Casimir bounds for Ni₇Cu₆ as a 13-site fragment of the triangular lattice

Sites 1, 2, 3, 7, 11, 12, 13 are Ni²⁺ (s = 1); sites 4, 5, 6, 8, 9, 10 are Cu²⁺ (s = 1/2). H = Σ J Sᵢ·Sⱼ over 22 bonds (model values, cm⁻¹):
J = 60 on 3–4, 3–5, 4–7, 5–7, 6–7, 7–8, 7–9, 7–10, 9–11, 10–11
J = 30 on 4–5, 4–6, 5–8, 6–9, 8–10, 9–10
J = 12 on 1–2, 1–3, 2–3, 11–12, 11–13, 12–13
Bound E₀, the lowest of its 139,968 energies, by splitting H into solvable pieces.

Bounds are rounded outwards (lower ones down, upper ones up). Gaps, the slack and its shares come from the printed numbers.

If H is a sum of pieces, E₀ is at least the sum of their lowest eigenvalues. S(A) sums the spins on the sites A, so S(A)² = Σ s(s+1) + 2Σ Sᵢ·Sⱼ. Two such spins of sizes a and b, coupled to c (written a ⊗ b → c), have S(A)·S(B) = [c(c+1) − a(a+1) − b(b+1)]/2. Images are under the 16 symmetries generated by (12 13), (1 2), (4 5)(6 8)(9 10) and (1 12)(2 13)(3 11)(4 9)(5 10).

Minimizing each bond, E₀ ≥ −6×12×1×(1 + 1) − 10×60×(1/2)×(1 + 1) − 6×30×(1/2)×(1/2 + 1) = −879. That would need S₃·S(1,2,4,5) = −2×2 − 2×1 = −6, below its minimum −4.

A star is a site with some of its neighbours. A linear program shares the couplings among stars:
  45 S₇·S(4,5,6,8,9,10) ≥ −45×1×(3 + 1) = −180
  12 S₃·S(1,2,4,5) ≥ −12×1×(3 + 1) = −48; likewise S₁₁·S(9,10,12,13)
  15 S₄·S(3,5,6,7) ≥ −15×(1/2)×(3 + 1) = −30; likewise S₅·S(3,4,7,8), S₉·S(6,7,10,11) and S₁₀·S(7,8,9,11)
  15 S₆·S(4,7,9) ≥ −15×(1/2)×(2 + 1) = −22.5; likewise S₈·S(5,7,10)
  33 S₃·S(4,5) ≥ −33×1×(1 + 1) = −66; likewise S₁₁·S(9,10)
  12 S₁·S₂ ≥ −12×1×(1 + 1) = −24; likewise S₁₂·S₁₃
Pairs in several pieces get their full J: 33 + 15 + 12 = 60 on 3–4; 2×15 = 30 on 4–5, 4–6; 45 + 15 = 60 on 4–7, 6–7 (and pairs equivalent by symmetry). So E₀ ≥ −180 − 2×48 − 4×30 − 2×22.5 − 2×66 − 2×24 = −621. No weights do better: ⟨Sᵢ·Sⱼ⟩ = −2 on 1–2, 12–13; −1 on 1–3, 2–3, 3–4, 3–5, 6–7, 7–8, 9–11, 10–11, 11–12, 11–13; −0.25 on 4–5, 4–6, 5–8, 6–9, 8–10, 9–10; −0.5 on 4–7, 5–7, 7–9, 7–10 obeys all such inequalities at this energy. But it makes S(1,2,3)² = 6 + 2×(−2 − 2×1) = −2, below its minimum 0.

Adding triangles:
  60 S₇·S(4,5,6,8,9,10) ≥ −60×1×(3 + 1) = −240
  6 S(1,2,3)² ≥ 0; likewise S(11,12,13)²
  15 S(3,4,5)² ≥ 0; likewise S(9,10,11)²
  30 S₄·S(3,6) ≥ −30×(1/2)×(3/2 + 1) = −37.5; likewise S₅·S(3,8), S₉·S(6,11) and S₁₀·S(8,11)
Pairs in several pieces get their full J: 2×30 = 60 on 3–4 (and pairs equivalent by symmetry). Subtract the squares' s(s+1) terms, 66×2 + 60×0.75 = 177. So E₀ ≥ −240 − 4×37.5 − 177 = −567. Bicliques such as S(3,7)·S(4,5) gain nothing.

S(A)², S(B)² and S(A)·S(B) commute, so mixed pieces are solvable too, bonded or not:
  60 S₇·S(4,5,6,8,9,10) + 10.2 S(4,5,6,8,9,10)² is least at 1 ⊗ 2 → 1: 60×(−3) + 10.2×6 = −118.8
  −12 S(1,2)·S(3,4,5) + 18 S(3,4,5)² is least at 2 ⊗ 0 → 2: −12×0 + 18×0 = 0 [2 images]
  24 S₃·S(1,2,4,5) + 6 S(1,2,4,5)² is least at 1 ⊗ 2 → 1: 24×(−3) + 6×6 = −36 [2 images]
  −19.2 S₄·S(5,8) + 4.8 S(5,8)² is least at 1/2 ⊗ 1 → 3/2: −19.2×0.5 + 4.8×2 = 0 [4 images]
  −0.6 S(4,8,9)² ≥ −0.6×(3/2)×(5/2) = −2.25; likewise S(5,6,10)²
  −19.2 S₄·S₉ ≥ −19.2×(1/2)×(1/2) = −4.8; likewise S₅·S₁₀
  −20.4 S₄·S₁₀ ≥ −20.4×(1/2)×(1/2) = −5.1; likewise S₅·S₉
  −20.4 S₆·S₈ ≥ −20.4×(1/2)×(1/2) = −5.1
Pairs in several pieces get their full J: 24 − 12 = 12 on 1–3; 12 − 12 = 0 on 1–4; 36 + 24 = 60 on 3–4; 36 + 20.4 + 12 − 2×19.2 = 30 on 4–5; 20.4 + 9.6 = 30 on 4–6; 20.4 − 1.2 − 19.2 = 0 on 4–8, 4–9; 20.4 − 20.4 = 0 on 4–10, 6–8 (and pairs equivalent by symmetry). Subtract the squares' s(s+1) terms, 60×2 + 192×0.75 = 264. So E₀ ≥ −118.8 − 2×36 − 2×2.25 − 2×4.8 − 2×5.1 − 5.1 − 264 = −484.2.

Any state's mean energy bounds E₀ from above. A collinear state with 3, 7, 11 down frustrates 1–2, 4–5, 4–6, 5–8, 6–9, 8–10, 9–10, 12–13 and gives −10×30 − 4×12 + 6×7.5 + 2×12 = −279. In a coupled state Sᵢ acts as gᵢS(A) (projection theorem), with g = 1 at first. Joining A to B adds the energy K times the product S(A)·S(B), where K = Σ J gᵢgⱼ over the bonds between them:
  Align S(4,5,8) to 3/2: g = 1/3, inner bonds 2×30×0.25 = 15.
  Align S(6,9,10) to 3/2: g = 1/3, inner bonds 2×30×0.25 = 15.
  S₁₂ with S₁₃, 1 ⊗ 1 → 0: product (0 − 2 − 2)/2 = −2, K = 12, energy −24.
  S₁ with S₂, 1 ⊗ 1 → 0: product (0 − 2 − 2)/2 = −2, K = 12, energy −24.
  S₃ with S(4,5,8), 1 ⊗ 3/2 → 1/2: product (0.75 − 2 − 3.75)/2 = −2.5, K = 2×60×(1/3) = 40, energy −100; g scales by (2 − 2.5)/0.75 = −2/3 and 5/3.
  S(3,4,5,8) with S₇, 1/2 ⊗ 1 → 1/2: product (0.75 − 0.75 − 2)/2 = −1, K = 3×60×(5/9) = 100, energy −100; g scales by (0.75 − 1)/0.75 = −1/3 and 4/3.
  S(6,9,10) with S₁₁, 3/2 ⊗ 1 → 1/2: product (0.75 − 3.75 − 2)/2 = −2.5, K = 2×60×(1/3) = 40, energy −100; g scales by (3.75 − 2.5)/0.75 = 5/3 and −2/3.
  S(3,4,5,7,8) with S(6,9,10,11), 1/2 ⊗ 1/2 → 0: product (0 − 0.75 − 0.75)/2 = −0.75, K = 2×30×(−5/27)×(5/9) + 3×60×(5/9)×(4/3) = 10300/81, energy −2575/27.
So E₀ ≤ 2×15 − 2×24 − 3×100 − 2575/27 = −11161/27, with S = 0.

method | certified E₀ | relative gap to −442.81
22 bonds | ≥ −879.00 | 98.5%
+ 135 stars | ≥ −621.00 | 40%
+ 10 triangles | ≥ −567.00 | 28%
+ 8 bicliques | ≥ −567.00 | 28%
16 pieces as above | ≥ −484.20 | 9.3%
best mixed pieces found on pairs, ≤ 6 connected sites, stars or bicliques (0.1 s) | ≥ −483.01 | 9.1%
SDP, ⟨O†O⟩ ≥ 0 for O linear in the spins (21 moments, <0.1 s) | ≥ −671.85 | 52%
SDP, O quadratic (441 moments, 0.5 s) | ≥ −445.98 | 0.72%
collinear | ≤ −279.00 | 37%
coupled | ≤ −413.37 | 6.6%
matrix-product state (7 multiplets kept, S = 0, 1 s) | ≤ −442.81 | 0

Uncertified ⟨Sᵢ·Sⱼ⟩, averaged over images, in the matrix-product state (coupled state in brackets): −2.000 (−2.000) on 1–2, 0.000 (0.000) on 1–3, −0.905 (−0.833) on 3–4, 0.250 (0.250) on 4–5, 0.201 (0.164) on 4–6, −0.490 (−0.556) on 4–7, −0.826 (−0.556) on 6–7. The last split's slack, −442.81 + 484.2 = 41.39, divides among its pieces by how far their means in that state (from unrounded correlations) exceed their minima:
piece | mean | minimum | share with images
−12 S(1,2)·S(3,4,5) + 18 S(3,4,5)² | 6.9 | 0 | 33%
24 S₃·S(1,2,4,5) + 6 S(1,2,4,5)² | −31.4 | −36 | 22%
60 S₇·S(4,5,6,8,9,10) + 10.2 S(4,5,6,8,9,10)² | −112.5 | −118.8 | 15%
−20.4 S₄·S₁₀ | −2.54 | −5.1 | 12%
−19.2 S₄·S₉ | −2.4 | −4.8 | 12%
−19.2 S₄·S(5,8) + 4.8 S(5,8)² | 0.44 | 0 | 4%
−0.6 S(4,8,9)² | −1.99 | −2.25 | 1%
−20.4 S₆·S₈ | −5.09 | −5.1 | <0.5%
Rounding makes the shares total 99%.